Partition function of an Ising ferromagnet on a random graph

Spins σ = ±1 on sites a to h have H = −ΣJσσ′ over 17 bonds.
J = 1: ad, ae, ah, bc, be, bf, bh, cg, df, dh, fh
J = 2: ce, dg
J = 3: af, bg, cf, ef
Bound ln Z at kT = 3.

Bounds are rounded outwards (lower ones down, upper ones up), and the gaps between them come from the printed numbers.

As a trial state, keep only the tree af, bf, bg, cf, dg, ef, fh. Correlations multiply along it, with t₁ = tanh(1/3) = 0.3215, t₂ = tanh(2/3) = 0.5828 and t₃ = tanh(1) = 0.7616, so the other bonds' J⟨σσ⟩ are: ad via fbg, t₁t₂t₃²; ae via f, t₃²; ah via f, t₁t₃; bc via f, t₁t₃; be via f, t₁t₃; bh via f, t₁²; ce via f, 2t₃²; cg via fb, t₁t₃²; df via gb, t₁t₂t₃; dh via gbf, t₁²t₂t₃. Gibbs–Bogoliubov adds (t₁² + 3t₁t₃ + 3t₃² + t₁t₂t₃ + t₁t₃² + t₁²t₂t₃ + t₁t₂t₃²)/T to 8 ln 2 + 4 ln cosh(1) + 2 ln cosh(1/3) + ln cosh(2/3), so ln Z ≥ 8.617. Retuning the tree's correlations gives 9.858, with bf moving most, to 0.98.

If a random tree contains each bond with probability ρ, then H is the mean of tree models with couplings J/ρ, and convexity bounds ln Z from above. With the three trees
ad, af, ah, be, bf, cf, cg
ae, bc, bg, ce, dh, ef, fh
af, bg, bh, cf, df, dg, ef
equally likely, ln Z ≤ 8 ln 2 + (11/3) ln cosh(1) + (8/3) ln cosh(3/2) + (2/3) ln cosh(2) ≤ 10.301. Weighting all spanning trees by Π|J| makes ρ = |J| times the effective resistance: it runs from about 0.25 on bf to about 0.68 on bg. The unrounded values give 10.307.

Any n sites can hold Σρ ≤ n − 1, and within that limit the best ρ evens out |J|/ρ. Taking the densest part each time, and then contracting it, gives the bonds among a, c, e, f, with Σ|J| = 12 for three tree bonds; then the rest, with Σ|J| = 15 for four tree bonds. So ln Z ≤ 8 ln 2 + 3 ln cosh(4/3) + 4 ln cosh(5/4) ≤ 10.211, whatever the signs.

Splitting Z by the relative signs of some spins merges them into one, which feels the sum of their fields. Each line bounds one branch's ln Z with its own best ρ, after any constant ΣJσσ′/T among the merged spins.
b = d: field a + c + e + 2f + 5g + 2h; 7 ln 2 + ln cosh(5/3) + 4 ln cosh(3/2) + ln cosh(4/3) ≤ 9.990
b = −d: field −a + c + e + g; 7 ln 2 + 3 ln cosh(4/3) + ln cosh(1) + 2 ln cosh(2/3) ≤ 7.823
b = d = f: field 4a + 4c + 4e + 5g + 3h; 2/3 + 6 ln 2 + 3 ln cosh(16/9) + ln cosh(5/3) + ln cosh(4/3) ≤ 9.880
b = d = −f: field −2a − 2c − 2e + 5g + h; −2/3 + 6 ln 2 + ln cosh(5/3) + 2 ln cosh(7/6) + ln cosh(1) + ln cosh(2/3) ≤ 6.275
b = −d = f: field 2a + 4c + 4e + g + h; 6 ln 2 + 2 ln cosh(5/3) + ln cosh(1) + 2 ln cosh(2/3) ≤ 7.025
b = −d = −f: field −4a − 2c − 2e + g − h; 6 ln 2 + ln cosh(4/3) + 2 ln cosh(7/6) + 2 ln cosh(2/3) ≤ 6.414
b = d = f = c: field 4a + 6e + 6g + 3h; 2 + 5 ln 2 + 2 ln cosh(2) + ln cosh(5/3) + ln cosh(4/3) ≤ 9.832
b = d = f = −c: field 4a + 2e + 4g + 3h; −2/3 + 5 ln 2 + 3 ln cosh(4/3) + ln cosh(1) ≤ 5.355
b = d = −f = c: field −2a + 6g + h; −4/3 + 5 ln 2 + ln cosh(2) + 2 ln cosh(2/3) + ln cosh(1/3) ≤ 3.927
b = d = −f = −c: field −2a − 4e + 4g + h; 5 ln 2 + 2 ln cosh(4/3) + ln cosh(1) + ln cosh(2/3) ≤ 5.522
b = −d = f = c: field 2a + 6e + 2g + h; 4/3 + 5 ln 2 + ln cosh(2) + ln cosh(1) + 2 ln cosh(2/3) ≤ 6.973
b = −d = f = −c: field 2a + 2e + h; −4/3 + 5 ln 2 + 2 ln cosh(5/6) + ln cosh(2/3) ≤ 2.967
b = −d = −f = c: field −4a + 2g − h; −2/3 + 5 ln 2 + ln cosh(4/3) + 2 ln cosh(2/3) + ln cosh(1/3) ≤ 3.976
b = −d = −f = −c: field −4a − 4e − h; 2/3 + 5 ln 2 + 2 ln cosh(3/2) + ln cosh(2/3) ≤ 6.051
The table sums Z over these branches and those of further splits, giving each its own retuned tree for the lower bound. The spins are picked greedily for the upper bound, in an untimed search. Gaps are relative to ln Z − 8 ln 2, which by enumeration is 4.368.
spins merged | ln Z ≥ | ln Z ≤ | gap | time
bd | 9.897 | 10.099 | 4.6% | 0.07 s
bdf | 9.906 | 9.990 | 1.9% | 0.1 s
bdfc | 9.909 | 9.938 | 0.66% | 0.1 s
bdfca | 9.912 | 9.913 | 0.023% | 0.02 s

Of eleven rings of 3 bonds, none is frustrated; of 20 rings of 4 bonds, none is frustrated. Enumeration gives the levels −27 (×2), −19 (×2), −17 (×2), −15 (×4), … and ln Z = 9.913. Bethe's choice ρ = 1 gives 8.295, which the bounds already show to be too low. At other temperatures, without branching, ln Z is bounded as follows.
T | tree ≥ | exact | reweighted ≤
12 | 5.71 | 5.77 | 5.91
6 | 6.41 | 6.56 | 6.91
3/2 | 18.70 | 18.70 | 18.74
3/4 | 36.69 | 36.69 | 36.70